A particle in a polyiamond of 44 triangles

·· ▼A ▲B ▼C ▲D ▼E ▲F ▼G ▲H ··
·· ·· ▼I ▲J ▼K ▲L ▼M ▲N ▼O ▲P
·· ·· ▲Q ▼R ▲S ▼T ▲U ▼V ▲W ··
·· ▲X ▼Y ▲Z ▼a ▲b ▼c ·· ·· ··
·· ▼d ▲e ▼f ▲g ▼h ·· ·· ·· ··
▼i ▲j ▼k ▲l ▼m ▲n ·· ·· ·· ··
·· ▼o ·· ▼p ·· ▼q ▲r ·· ·· ··

These equilateral triangles of side 1 are joined along their common edges. Bound the lowest eigenvalue λ₁ of the continuum −∇² with hard walls. How much must be known about the higher levels?

Bounds are rounded outwards (lower ones down, upper ones up), and the tabulated levels μ are rounded down and Ritz values up. Gaps come from the printed bounds.

The area is 11√3, so Faber–Krahn gives λ₁ ≥ 0.9535. Along the three lattice directions, chord lengths ℓ are at most (7, 5, 4) in S; (5, 5, 4) in J, Q and R; (7, 4, 4) in L and T. Each chord costs at least π²/ℓ², |∇ψ|² is 2/3 of the three squared derivatives' sum, and no triangle, listed or not, has a smaller Σ1/ℓ² than the first, so λ₁ ≥ (2π²/3)(1/49 + 1/25 + 1/16) ≥ 0.8087.

Crouzeix–Raviart functions are linear on each triangle and match only at edge midpoints. Their lowest level μ obeys μu = 16u − 4s, where s sums u over the other edges of an edge's two triangles. By Collatz–Wielandt, the largest s/u for any positive u on the 53 inner edges bounds μ from below:

edge | u | s | s/u ≤
AB | 11 | 17 + 20 = 37 | 3.364
BC | 17 | 11 + 20 + 31 = 62 | 3.648
BI | 20 | 11 + 17 + 44 = 72 | 3.600
CD | 31 | 17 + 35 + 61 = 113 | 3.646
DE | 35 | 31 + 61 + 34 = 126 | 3.600
DK | 61 | 31 + 35 + 71 + 85 = 222 | 3.640
EF | 34 | 35 + 29 + 58 = 122 | 3.589
FG | 29 | 34 + 58 + 14 = 106 | 3.656
FM | 58 | 34 + 29 + 83 + 66 = 212 | 3.656
GH | 14 | 29 + 21 = 50 | 3.572
HO | 21 | 14 + 44 + 18 = 76 | 3.620
IJ | 44 | 20 + 71 + 69 = 160 | 3.637
JK | 71 | 61 + 44 + 69 + 85 = 259 | 3.648
JR | 69 | 44 + 71 + 53 + 84 = 252 | 3.653
KL | 85 | 61 + 71 + 83 + 95 = 310 | 3.648
LM | 83 | 58 + 85 + 95 + 66 = 304 | 3.663
LT | 95 | 85 + 83 + 96 + 83 = 347 | 3.653
MN | 66 | 58 + 83 + 44 + 56 = 241 | 3.652
NO | 44 | 21 + 66 + 56 + 18 = 161 | 3.660
NV | 56 | 66 + 44 + 61 + 32 = 203 | 3.625
OP | 18 | 21 + 44 = 65 | 3.612
QR | 53 | 69 + 39 + 84 = 192 | 3.623
QY | 39 | 53 + 31 + 58 = 142 | 3.642
RS | 84 | 69 + 53 + 96 + 89 = 307 | 3.655
ST | 96 | 95 + 84 + 89 + 83 = 351 | 3.657
Sa | 89 | 84 + 96 + 77 + 69 = 326 | 3.663
TU | 83 | 95 + 96 + 61 + 52 = 304 | 3.663
UV | 61 | 56 + 83 + 52 + 32 = 223 | 3.656
Uc | 52 | 83 + 61 + 45 = 189 | 3.635
VW | 32 | 56 + 61 = 117 | 3.657
XY | 31 | 39 + 16 + 58 = 113 | 3.646
Xd | 16 | 31 + 27 = 58 | 3.625
YZ | 58 | 39 + 31 + 77 + 64 = 211 | 3.638
Za | 77 | 89 + 58 + 64 + 69 = 280 | 3.637
Zf | 64 | 58 + 77 + 48 + 50 = 233 | 3.641
ab | 69 | 89 + 77 + 45 + 41 = 252 | 3.653
bc | 45 | 52 + 69 + 41 = 162 | 3.600
bh | 41 | 69 + 45 + 35 = 149 | 3.635
de | 27 | 16 + 48 + 34 = 98 | 3.630
ef | 48 | 64 + 27 + 34 + 50 = 175 | 3.646
ek | 34 | 27 + 48 + 22 + 27 = 124 | 3.648
fg | 50 | 64 + 48 + 35 + 36 = 183 | 3.660
gh | 35 | 41 + 50 + 36 = 127 | 3.629
gm | 36 | 50 + 35 + 27 + 19 = 131 | 3.639
ij | 9 | 22 + 9 = 31 | 3.445
jk | 22 | 34 + 9 + 9 + 27 = 79 | 3.591
jo | 9 | 9 + 22 = 31 | 3.445
kl | 27 | 34 + 22 + 27 + 15 = 98 | 3.630
lm | 27 | 36 + 27 + 15 + 19 = 97 | 3.593
lp | 15 | 27 + 27 = 54 | 3.600
mn | 19 | 36 + 27 + 6 = 69 | 3.632
nq | 6 | 19 + 2 = 21 | 3.500
qr | 2 | 6 | 3.000

So μ ≥ 16 − 4×326/89 = 120/89, from Sa. Liu's bound 1/λ₁ ≤ 1/μ + (0.1893h)² allows for what such functions miss on triangles of side h. With h = 1 it gives λ₁ ≥ 1.286. From above, take a continuous piecewise linear ψ with these values on the lattice with h = 1/2, where dots lie on the wall:

     ·   ·   ·   ·   ·   ·   ·   ·   ·
       ·   1   4   6   7   7   6   3   ·
         ·   4   9  13  14  12   8   4   ·
           ·   7  14  18  17  13   6   2   ·
             ·  13  19  20  16   9   ·   ·   ·
           ·  10  18  20  17  10   4   ·
         ·   8  15  18  16  10   ·   ·   ·
       ·   6  12  16  15   9   ·
     ·   4   9  12  12   8   ·
       ·   5   8   9   6   ·
 ·   ·   ·   4   6   5   ·
   ·   0   2   3   3   2   ·
     ·   0   ·   1   ·   0   ·
       ·   ·   ·   ·   ·   0   ·
         ·       ·       ·   ·   ·

With Σψ² = 6915 and Σψψ′ = 18671 over neighbouring pairs, λ₁ ≤ 32(20745 − 18671)/(20745 + 18671) ≤ 1.684. On finer meshes, the same two methods give:

h | edges | μ | lower | upper | gap/upper | time
1/2 | 238 | 1.524 | 1.503 | 1.671 | 10% | 20 ms
1/4 | 1004 | 1.562 | 1.556 | 1.612 | 3.5% | 30 ms
1/8 | 4120 | 1.5758 | 1.574 | 1.594 | 1.3% | 0.1 s
1/16 | 16688 | 1.5808 | 1.5804 | 1.5873 | 0.43% | 1.4 s (also bounding λ₂ to λ₅)

The finest mesh also proves λ₂ ≥ ρ = 2.55. For a normalized trial state u of energy Λ < ρ and a field σ with div σ = −Λu, let η² = ∫|σ − ∇u|². Lehmann–Goerisch gives 1/λ₁ ≤ 1/Λ + ρη²/(Λ²(ρ − Λ)).

degree | triangles | η² | lower | upper Λ | gap/upper | time
2 | 176 | 0.0115 | 1.562 | 1.593 | 1.9% | 20 ms
4 | 176 | 0.00264 | 1.5785 | 1.5855 | 0.44% | 50 ms
2 | 316, graded | 0.00173 | 1.5808 | 1.5854 | 0.29% | 30 ms
4 | 456, graded | 1.3×10⁻⁵ | 1.583809 | 1.583844 | 0.0022% | 0.1 s

Keep degree 4 without grading, whose lowest Ritz values are 1.5855, 2.572, 4.168 and 4.587. With n states, ρ must bound level n + 1 and exceed the n-th of these.

n | source of ρ | ρ | λ₁ ≥ | gap/1.5855
1 | two equal discs (Krahn–Szegő) | 1.90 | 1.569 | 1.0%
1 | h = 1/2 | 2.38 | 1.5776 | 0.50%
1 | h = 1/4 | 2.50 | 1.5783 | 0.45%
1 | h = 1/16 | 2.55 | 1.5785 | 0.44%
2 | h = 1/16 | 4.13 | 1.5812 | 0.27%
4 | h = 1/16 | 5.93 | 1.5818 | 0.23%